Temple and Lehmann bounds for the Hellmann pseudopotential in the s wave

In the continuum in three dimensions, H = −½∇² + V(r) in atomic units, with V(r) = −1/r + 2e^(−0.1r)/r. Bound the lowest level E with ℓ = 0, using N-term polynomials in r times r e^(−0.05r) or in r² times r e^(−0.001r²) as reduced radial functions. Errors are relative to the binding energy.

Bounds are rounded outwards (lower ones down, upper ones up), and Temple's parameter ρ is rounded down. Errors and the gap come from the printed numbers.

Temple's bound, E ≥ ⟨H⟩ − σ²/(ρ − ⟨H⟩) with σ² = ⟨H²⟩ − ⟨H⟩², follows from (H − E)(H − ρ) ≥ 0. It needs a ρ above ⟨H⟩ and no higher than the rest of this sector's spectrum. Interval arithmetic shows V ≥ −0.010646 − 0.03301065625 sech²(0.025r). That Pöschl–Teller potential, a constant plus ½[α²s(s − 1)/sinh²(αr) − α²b(b + 1) sech²(αr)] with α = 0.025, s = 1 and b = 9.79, adds ½[−α²(b − s − 2n)²] to that constant for n nodes. It therefore has its second level at −0.010646 + ½[−(0.025·6.79)²] ≈ −0.025054, so take ρ = −0.0251. For reference, node counting gives −0.03044194 < E < −0.03044193. The tables give the N-term Ritz upper bound, that state's variance and Temple bound, and Lehmann's lower bound. Brackets give errors from the middle of the node count's interval.

For u = r e^(−0.05r), Hu/u = −0.95/r − 0.00125 + 2e^(−0.1r)/r. ⟨1/r⟩ = 1/20 = 0.05 and ⟨e^(−0.1r)/r⟩ = 1/80 = 0.0125, so ⟨H⟩ ≈ −0.0237500. The square is 0.9025/r² + 0.002375/r + 0.0000015625 − 3.8e^(−0.1r)/r² − 0.005e^(−0.1r)/r + 4e^(−0.2r)/r², so ⟨H²⟩ ≈ 0.0045125 + 0.0001188 + 0.0000016 − 0.0095000 − 0.0000625 + 0.0066667 ≈ 0.001737 and σ² ≈ 0.001173. As ⟨H⟩ isn't below ρ, there is no lower bound yet.
With u normalized and ru added, the matrices of 1, H and H² are S ≈ [[1, 30], [30, 1200]], H ≈ [[−0.02375, −0.7375], [−0.7375, −25.75]] and G ≈ [[0.00173698, 0.0202691], [0.0202691, 0.615648]]. From the unrounded entries, Ritz's equation is λ² + 0.0333333λ + 0.000225521 ≈ 0.
N | Ritz | its σ² | its Temple bound | Lehmann
1 | −0.0237 (22%) | 0.00117 | none | none
2 | −0.0238 (22%) | 0.000814 | none | none
3 | −0.026647 (12%) | 0.0001343 | −0.1135 (273%) | −0.0617 (103%)
4 | −0.028678 (5.8%) | 0.00005155 | −0.0431 (42%) | −0.0405 (33%)
6 | −0.02976 (2.2%) | 0.0002727 | −0.0883 (190%) | −0.0384 (26%)
8 | −0.02986 (1.9%) | 0.000156 | −0.0627 (106%) | −0.0326 (7.1%)
At N = 8 (70 ms), the Ritz state's innermost 1% of probability carries 93% of σ², and its outermost 1% carries 2%.

For u = r e^(−0.001r²), Hu/u = −1/r + 0.003 − 0.000002r² + 2e^(−0.1r)/r. ⟨1/r⟩ = √5/(25√π) ≈ 0.0504627, ⟨r²⟩ = 750 and ⟨e^(−0.1r)/r⟩ ≈ 0.0107264, so ⟨H⟩ ≈ −0.0275099. The square is 1/r² − 0.006/r + 0.000009 + 0.000004r − 0.000000012r² + 0.000000000004r⁴ − 4e^(−0.1r)/r² + 0.012e^(−0.1r)/r − 0.000008r e^(−0.1r) + 4e^(−0.2r)/r², so ⟨H²⟩ ≈ 0.00400000 − 0.00030278 + 0.00000900 + 0.00010093 − 0.00000900 + 0.00000375 − 0.00635780 + 0.00012872 − 0.00001706 + 0.00371722 ≈ 0.0012730 and σ² ≈ 0.0005162. Temple subtracts 0.0005162/0.002410 ≈ 0.2142.
Adding r²u gives S ≈ [[1, 750], [750, 937500]], H ≈ [[−0.0275099, −20.5901], [−20.5901, −22112.5]] and G ≈ [[0.00127297, 0.582032], [0.582032, 547.732]]. From the unrounded entries, Ritz's equation is λ² + 0.0453811λ + 0.000491631 ≈ 0. Lehmann's bound, the best Temple bound in the span, is the root below ρ of det(G − ρH − λ(H − ρS)), here λ² + 0.164387λ + 0.00130105 ≈ 0.
N | Ritz | its σ² | its Temple bound | Lehmann
1 | −0.027509 (9.6%) | 0.0005162 | −0.242 (695%) | −0.242 (695%)
2 | −0.02751 (9.6%) | 0.000525 | −0.246 (708%) | −0.157 (416%)
3 | −0.02809 (7.7%) | 0.000302 | −0.1291 (324%) | −0.0476 (56%)
4 | −0.0288 (5.4%) | 0.000173 | −0.0756 (148%) | −0.0364 (20%)
6 | −0.02974 (2.3%) | 0.00006709 | −0.0442 (45%) | −0.0326 (7.1%)
8 | −0.03016 (0.93%) | 0.0000283 | −0.0358 (18%) | −0.0316 (3.8%)
At N = 8 (1.5 s), the Ritz state's innermost 1% of probability carries 76% of σ², and its outermost 1% carries 7%. The node count's ρ = −0.02091 would take Lehmann's bound to −0.0304480 (0.020%).

With ρ = −0.0251, the tables give at best −0.0316 ≤ E ≤ −0.03016, a gap of 4.7%.